Certifying the spin gap of a C₁₂H₁₂ non-Kekulé diradical with one pentagon in the Hubbard model

The molecule is C₁₂H₁₂, with the SMILES [CH2]C([CH2])=C1C=CC=C1C(=C)C=C. Its 12 carbons, numbered in that order, have one π orbital each, and the 12 bonds are 1–2–3, 4–5–…–10, 11–12, 2–4, 4–8 and 9–11. The Hamiltonian is H = −t Σ hᵢⱼ + U Σ nᵢ↑nᵢ↓, where hᵢⱼ = Σσ (c†ᵢσ cⱼσ + h.c.) hops along a bond. Here t = 1 and U = 1, so energies are in units of t.

For 12 π electrons in this finite lattice model, E(S) is the lowest energy with total spin S. Which spin lies lowest, and by how much?

Bounds are rounded outwards (lower ones down, upper ones up). Gaps and ratios come from the rounded numbers.

The Hückel levels are −2.353, −1.751, −1.460, −0.814, −0.520, −0.380, 0, 0.606, 1.118, 1.478, 1.845 and 2.232, so 12 free electrons close a shell below a gap of 0.380. Atom by atom, the frontier orbitals are (0.15, 0.06, 0.15, −0.27, 0.25, 0.37, −0.11, −0.41, 0.23, 0.60, −0.10, −0.27) at −0.380 and (0.71, 0, −0.71, 0, 0, 0, 0, 0, 0, 0, 0, 0) at 0. The odd ring on atoms 4, 5, 6, 7 and 8 puts the graph outside Lieb's theorem. The table has the first four of the seven possible spins.

S | multiplets | free electrons | E(S) ≤ (Lanczos vector)
0 | 226,512 | −14.56 | −11.649
1 | 382,239 | −14.18 | −11.562
2 | 196,625 | −13.05 | −10.678
3 | 44,044 | −11.12 | −9.123

The trial states suggest Δ = E(1) − E(0) ≈ 0.087, but a positive lower bound on Δ needs a lower bound on E(1) above −11.649. We minimize ⟨H⟩ over moments for which ⟨A†B⟩ is a positive semidefinite matrix, and verify the dual solution in interval arithmetic. The sector enters as ⟨A†Z⟩ = 0 for Z = Σnᵢ − 12 and the total Sᶻ − S and S⁺, which annihilate a multiplet's top state. Moments are averaged over the symmetry (1↔3). Rung 0 draws A and B from 1, cᵢσ, nᵢ, nᵢ↑nᵢ↓, cᵢ↑cᵢ↓ and the spins Sᵢ, and each later rung adds a family, all together with adjoints, spin-rotated images and i ↔ j.

rung | added | moments | seconds | E(0) ≥ | E(1) ≥ | Δ ≥ | Δ ≤
0 | – | 413 and 758 | 1 | −14.093 | −14.078 | −2.429 | 2.531
1 | nᵢ↓cᵢ↑ on the 12 atoms | 580 and 1092 | 1.5 | −12.042 | −11.794 | −0.145 | 0.480
2 | Sᶻᵢcⱼ↑ + S⁻ᵢcⱼ↓ on the 12 bonds | 1189 and 2353 | 10 | −11.808 | −11.671 | −0.022 | 0.246
3 | nᵢcⱼ↑ on the 12 bonds | 2140 and 4284 | 52 | −11.783 | −11.650 | −0.001 | 0.221

No rung proves Δ > 0 at these digits: the last leaves 0.088 between the bounds on E(1), which is 1.0 times the expected gap. The differences of each rung's two lower bounds, 0.248, 0.137 and 0.133 from rung 1 on, are only estimates. At rung 1, a rotation-invariant mixture with only ⟨S²⟩ ≥ 2 has 580 moments and gives E(1) ≥ −12.042, a loss of 0.248. Keeping Sᶻ = 1 but dropping the condition on S⁺ gives −11.794, with no loss at these digits.

Some uncertified moments at rung 3, beside the symmetry-averaged trial states', are:

moment | S = 0, optimum | S = 0, trial | S = 1, optimum | S = 1, trial
⟨Sᶻ₁⟩ | 0.000 | 0.000 | 0.285 | 0.292
⟨Sᶻ₂⟩ | 0.000 | 0.000 | −0.028 | −0.034
⟨Sᶻ₄⟩ | 0.000 | 0.000 | 0.066 | 0.067
⟨Sᶻ₅⟩ | 0.000 | 0.000 | 0.027 | −0.002
⟨Sᶻ₆⟩ | 0.000 | 0.000 | 0.082 | 0.106
⟨Sᶻ₇⟩ | 0.000 | 0.000 | 0.018 | −0.025
⟨Sᶻ₈⟩ | 0.000 | 0.000 | 0.081 | 0.106
⟨Sᶻ₉⟩ | 0.000 | 0.000 | −0.0003 | −0.007
⟨h₁₂⟩ | 1.230 | 1.245 | 1.231 | 1.244
⟨h₂₄⟩ | 0.846 | 0.815 | 0.840 | 0.808
⟨h₄₅⟩ | 1.245 | 1.194 | 1.264 | 1.385
⟨h₄₈⟩ | 0.952 | 1.060 | 0.830 | 0.746
⟨h₅₆⟩ | 1.170 | 1.303 | 1.146 | 1.085
⟨h₆₇⟩ | 1.331 | 1.273 | 1.277 | 1.323
⟨h₇₈⟩ | 1.117 | 1.224 | 1.140 | 1.174
⟨h₈₉⟩ | 0.914 | 0.786 | 0.964 | 0.987
electrons per orbital at −0.814 | 1.970 | 1.976 | 1.959 | 1.967
electrons per orbital at −0.520 | 1.865 | 1.954 | 1.762 | 1.941
electrons per orbital at −0.380 | 1.477 | 1.960 | 1.177 | 1.030
electrons per orbital at 0.000 | 0.609 | 0.056 | 0.980 | 1.000

For other values of U the first rungs give these lower bounds on Δ.

U | E(0) ≤ | E(1) ≤ | difference | rung 1 | rung 2
2 | −9.405 | −9.419 | −0.014 | −0.629 | −0.295
4 | −6.455 | −6.452 | 0.003 | −1.094 | −0.482
8 | −3.697 | −3.689 | 0.008 | −1.112 | −0.445
16 | −1.926 | −1.921 | 0.005 | −0.736 | −0.259